Building the Kantorovich potential of three electrons on 6 sites of a honeycomb lattice

A finite lattice model has three electrons, at most one per site. Along two unit vectors at 60°, the sites are A (0,0), B (2,0), C (3,0), D (0,1), E (1,1), F (1,2):

  A   B C
   D E
      F

The Coulomb pair energy 36/r is rounded to w = 36, 21, 18, 14, 12 at squared distances r² = 1, 3, 4, 7, 9. The mean occupations are ρ = A 0.5, B 0.55, C 0.4, D 0.5, E 0.45, F 0.6. A plan is a mixture of configurations (lists of occupied sites) with these means, and V is the least mean repulsion of any plan. No quantum state with these occupations has less.

The pair energies are
   B  C  D  E  F
A 18 12 36 21 14
B    36 21 36 21
C       14 21 18
D          36 21
E             36

Given any potential u on the sites, call a configuration's repulsion minus its sum of u its net energy. If c is the lowest of the 20 net energies, averaging gives V ≥ c + Σ u_i ρ_i. Start from u = 0. The lowest configuration is ACF, so V ≥ c = 12 + 14 + 18 = 44.

If every lowest configuration has at most k electrons in a set S, but ρ(S) > k, raising u on S by δ gains δ(ρ(S) − k), until a fuller configuration ties. Each step scans many sets for an S with a large gain. It lists the configurations that are lowest, then one that ties with them soonest and its present net energy.
1. S = BDE has ρ = 1.5 but gets none from ACF. ABF has 1 there, at 53, so δ = 9. Now u = (0, 9, 0, 9, 9, 0), c = 44, V ≥ 57.5.
2. S = EF has ρ = 1.05 but gets 1 from ABF, ACF, CDF. AEF has 2 there, at 71 − 9 = 62, so δ = 18. Now u = (0, 9, 0, 9, 27, 18), c = 26, V ≥ 58.4.
3. S = BDE has ρ = 1.5 but gets at most 1 from ABF, ACF, AEF, CDF. BDF has 2 there, at 63 − 9 − 9 − 18 = 27, so δ = 1. Now u = (0, 10, 0, 10, 28, 18), c = 25, V ≥ 58.9.
4. S = BCE has ρ = 1.4 but gets 1 from ABF, AEF, BDF, CDF. ACE has 2 there, at 54 − 28 = 26, so δ = 1. Now u = (0, 11, 1, 10, 29, 18), c = 24, V ≥ 59.3.

The lowest configurations can now be mixed into ρ, and such a plan attains the bound:
probability | configuration | repulsion | sum of u
0.5 | BDF | 21 + 21 + 21 = 63 | 39
0.4 | ACE | 12 + 21 + 21 = 54 | 30
0.05 | ABF | 18 + 14 + 21 = 53 | 29
0.05 | AEF | 21 + 14 + 36 = 71 | 47
Hence V = 0.5·63 + 0.4·54 + 0.05·53 + 0.05·71 = 59.3, which is 30.53 below the mean field, Σ_{i<j} w_ij ρ_i ρ_j = 89.83. Relative to that 30.53, the gap was 50% initially, 5.9% after step 1, 2.9% after step 2 and 1.3% after step 3.